When does the square well first bind in two dimensions, |m| = 1? Pointwise and averaged bounds

Take H = −∇² − g v(r) (ħ = 1, mass ½) in the continuum in two dimensions, with v(r) = 1 for r < 1 and v = 0 beyond. Bound states with |m| = 1 appear at g = g₁, g₂, …. Write the radial function at zero energy as r f, and bound g₁ by iterating from f₀ = 1 − 2r/3. Compare the start 1 − r⁴/3, and the case of |m| = 2.

Bounds are rounded outwards (lower ones down, upper ones up), and Temple's parameter ρ is rounded down. Errors and gaps come from the printed numbers.

Let h = Gf be the bounded solution of −h″ − 3h′/r = v f on r ≤ 1 with h′(1) = −2h(1), which joins on to the radial function 1/r outside. G has a positive kernel and eigenvalues 1/gⱼ, so g₁ lies between the extremes of f/Gf for any positive f (Collatz–Wielandt). Put fₙ₊₁ = Gfₙ.

v f₀ = 1 − 2r/3
f₁ = 5/36 − r²/8 + 2r³/45
f₀/f₁ has an interior minimum just above 5.71 at r ≈ 0.88, and has its maximum 1/(5/36) = 36/5 = 7.2 at r = 0.
v f₁ = 5/36 − r²/8 + 2r³/45
f₂ = 113/4800 − 5r²/288 + r⁴/192 − 2r⁵/1575
f₁/f₂ has its minimum (7/120)/(17/1680) = 98/17 ≈ 5.7647 at r = 1, and has its maximum (5/36)/(113/4800) = 2000/339 ≈ 5.8997 at r = 0.
v f₂ = 113/4800 − 5r²/288 + r⁴/192 − 2r⁵/1575
f₃ = 2291/564480 − 113r²/38400 + 5r⁴/6912 − r⁶/9216 + 2r⁷/99225
f₂/f₃ has its minimum (17/1680)/(5083/2903040) = 1728/299 ≈ 5.7793 at r = 1, and has its maximum (113/4800)/(2291/564480) = 66444/11455 ≈ 5.8004 at r = 0.

G is symmetric, so aᵢ₊ⱼ = ∫₀¹ r³ v fᵢ fⱼ dr depends only on i + j, and each aₖ/aₖ₊₁ is a Rayleigh quotient above g₁.
a₀ = 1/4 − 4/15 + 2/27 = 31/540 ≈ 0.05740741
a₁ = 5/144 − 1/54 − 1/48 + 23/1260 − 1/270 = 5/504 ≈ 0.009920635, a₀/a₁ = 434/75 ≈ 5.786667
a₂ = 113/19200 − 113/36000 − 5/1728 + 5/3024 + 1/1536 − 239/453600 + 2/23625 = 62243/36288000 ≈ 0.001715250, a₁/a₂ = 360000/62243 ≈ 5.783783
a₃ = 426197/1437004800 ≈ 0.0002965870, a₂/a₃ = 12324114/2130985 ≈ 5.783295
a₄ ≈ 0.00005128419, a₃/a₄ ≈ 5.783206

Temple's inequality needs a number ρ ≤ g₂. Here Tr G = ∫₀¹ r v dr/2 = 1/4 = 0.25, so g₁ ≤ a₁/a₂ ≤ 5.784 gives g₂ ≥ 1/(1/4 − 1/5.784) ≥ 12.9. With ρ = 12.9, g₁ ≥ (ρaₖ₊₁ − aₖ)/(ρaₖ₊₂ − aₖ₊₁) if the numerator is positive, and k = 0 gives about 0.0705688/0.0122061. The row for fₙ gives the extremes of fₙ₋₁/fₙ, and then Temple's lower and Rayleigh's upper bound from the unrounded moments up to a₂ₙ, each pair with its relative gap.

iterate | least ratio | greatest | gap/g₁ | Temple | Rayleigh | gap/g₁
f₁ | 5.710 | 7.20 | 26% | 5.7814 | 5.78379 | 0.041%
f₂ | 5.764 | 5.90 | 2.4% | 5.783134 | 5.783207 | 0.0013%
f₃ | 5.7792 | 5.801 | 0.38% | 5.7831841 | 5.78318669 | 0.000045%

A validated node count gives 5.783185962 < g₁ < 5.783185964, and g₂ ≈ 30.47. Measured from the middle of that interval, the last step divided the least ratio's error by 4.8 and Rayleigh's by 29. Knowing g₂ ≥ 30.4 would raise Temple's bound at f₂ to 5.78318546, and cut its error from 0.00090% to 8.7×10⁻⁶%.

Starting instead from f₀ = 1 − r⁴/3:
v f₀ = 1 − r⁴/3
f₁ = 2/9 − r²/8 + r⁶/144
f₀/f₁ has its minimum 1/(2/9) = 9/2 = 4.5 at r = 0, and has its maximum (2/3)/(5/48) = 32/5 = 6.4 at r = 1. Indeed f₀ − (9/2)f₁ = r²(54 − 32r² − 3r⁴)/96 ≥ 0.
v f₁ = 2/9 − r²/8 + r⁶/144
f₂ = 31/768 − r²/36 + r⁴/192 − r⁸/11520
f₁/f₂ has its minimum (2/9)/(31/768) = 512/93 ≈ 5.5054 at r = 0, and has its maximum (5/48)/(17/960) = 100/17 ≈ 5.8824 at r = 1.
a₀ = 1/4 − 1/12 + 1/108 = 19/108 ≈ 0.1759259
a₁ = 1/18 − 1/48 − 1/108 + 7/1440 − 1/6048 = 19/630 ≈ 0.03015873, a₀/a₁ = 35/6 ≈ 5.833333
a₂ = 31/3072 − 1/216 − 19/18432 + 1/1080 − 7/46080 + 1/552960 = 2879/552960 ≈ 0.005206525, a₁/a₂ = 116736/20153 ≈ 5.792487
So a₁/a₂ gives g₁ ≤ 5.7925, an error of 0.16% instead of 0.010%, and f₁/f₂ lies between 5.50 and 5.883, a gap of 6.6% instead of 2.4%.

For |m| = 2, the radial function is r²f, −h″ − 5h′/r = v f with h′(1) = −4h(1), and aᵢ₊ⱼ = ∫₀¹ r⁵ v fᵢ fⱼ dr. From f₀ = 1 − 4r/5:
v f₀ = 1 − 4r/5
f₁ = 7/120 − r²/12 + 4r³/105
f₀/f₁ has an interior minimum just above 14.18 at r ≈ 0.53, and has its maximum 1/(7/120) = 120/7 ≈ 17.143 at r = 0.
v f₁ = 7/120 − r²/12 + 4r³/105
f₂ = 67/16800 − 7r²/1440 + r⁴/384 − 4r⁵/4725
f₁/f₂ has an interior minimum just above 14.51 at r ≈ 0.40, and has its maximum (11/840)/(107/120960) = 1584/107 ≈ 14.804 at r = 1.
a₀ = 1/6 − 8/35 + 2/25 = 19/1050 ≈ 0.01809524
a₁ = 7/720 − 1/150 − 1/96 + 11/945 − 8/2625 = 133/108000 ≈ 0.001231481, a₀/a₁ = 720/49 ≈ 14.69388
a₂ = 67/100800 − 67/147000 − 7/11520 + 7/16200 + 1/3840 − 443/1663200 + 4/70875 = 2929/34927200 ≈ 0.00008386014, a₁/a₂ = 215061/14645 ≈ 14.68494
a₃ ≈ 5.711463×10⁻⁶, a₂/a₃ = 168896/11503 ≈ 14.68278
a₄ ≈ 3.890059×10⁻⁷, a₃/a₄ ≈ 14.68220
Tr G² = 1/192 ≈ 0.0052083 and g₁ ≤ a₁/a₂ ≤ 14.69 allow ρ = 41.7. Temple's quotient at f₂ is about 0.00015430786/0.000010510084, so the moments give 14.681886 ≤ g₁ ≤ 14.68221, while f₁/f₂ lies between 14.51 and 14.81. These gaps are 0.0022% and 2.0% of the node count's g₁ ≈ 14.682.